Three proposed lower bounds for Pt⁵⁷⁺

In atomic units and in the continuum, 21 electrons around a fixed charge 78 have H = Σ (pᵢ²/2 − 78/rᵢ) + Σ 1/rᵢⱼ, with 210 pairs. E is the lowest energy.
Test these claims.
(a) The shells hold 2, 8, 11. Each electron is screened by those in lower shells and by half of the others in its own, so E ≥ −2·77.5²/2 − 8·72.5²/8 − 11·63²/18.
(b) Two electrons in the bare 1s orbital repel by at least 1248/35, from ⟨r₁₂⟩ = 35/1248. Adding that to the bare shells, E ≥ −3042·(2 + 8/4 + 11/9) + 1248/35.
(c) The shells hold 2, 8, 11. Drop the repulsion within each shell, and let the lower shells screen the nucleus: E ≥ −2·78²/2 − 8·76²/8 − 11·68²/18.

Final and intermediate bounds are rounded outwards (lower ones down, upper ones up) unless marked otherwise. Gaps come from the printed bounds.

1. A trial state. For this bound, take the filling 1s² 2p⁶ 2s² 3d¹⁰ 3s¹, which needn't be the atom's own. Average over determinants and drop exchange. By Newton's theorem each pair repels by at most ⟨1/r⟩ of its later member, so each subshell sees a point charge Z* and can be hydrogenic. Within a nodeless one there is a further factor 1 − C(4n, 2n)/16ⁿ, at most 5/8 for 1s, 0.73 for 2p and 0.78 for 3d. Some combination of hydrogenic 1s, 2s and 3s is orthogonal to the 1s and 2s already chosen, and serves as 3s with energy at most −Z*²/18; likewise for 2s.
1s²: Z* = 78 − 5/16 = 77.6875, energy −2·77.6875²/2 ≤ −6035
2p⁶: Z* = 78 − 2 − 2.5·0.73 = 74.175, energy −6·74.175²/8 ≤ −4126
2s²: Z* = 78 − 8 − 0.5 = 69.5, energy −2·69.5²/8 ≤ −1207
3d¹⁰: Z* = 78 − 10 − 4.5·0.78 = 64.49, energy −10·64.49²/18 ≤ −2310
3s¹: Z* = 78 − 20 = 58, energy −58²/18 ≤ −186
The sum gives E ≤ −13864.

2. A bound that holds. Without repulsion the levels −3042/n² fill as 2, 8, 11, so E ≥ −3042·(2 + 8/4 + 11/9) = −15886.

3. The claims.
(a) comes to −13688, and is false: the trial state lies at least 176 below it. Newton's theorem makes that the most screening, not the least, so the number is an upper bound.
(b) comes to −15851 (rounded down), and is sound. Bazley's projection gives Σ 1/rᵢⱼ ≥ (1248/35)n↑n↓ for the 1s occupations, and avoiding it by a move to n = 3 costs 2704.
(c) comes to about −14686, which the bounds here don't decide. The argument fails. A point charge at the nucleus can repel more than the electron that it stands for: 1/r₁₂ ≥ 1/r₂ fails whenever electron 1 is on the far side.

Result: −15851 ≤ E ≤ −13864. Relative to the trial state's total binding, 13864, the gaps are 14.6% (no repulsion) and 14.3% (claim (b)).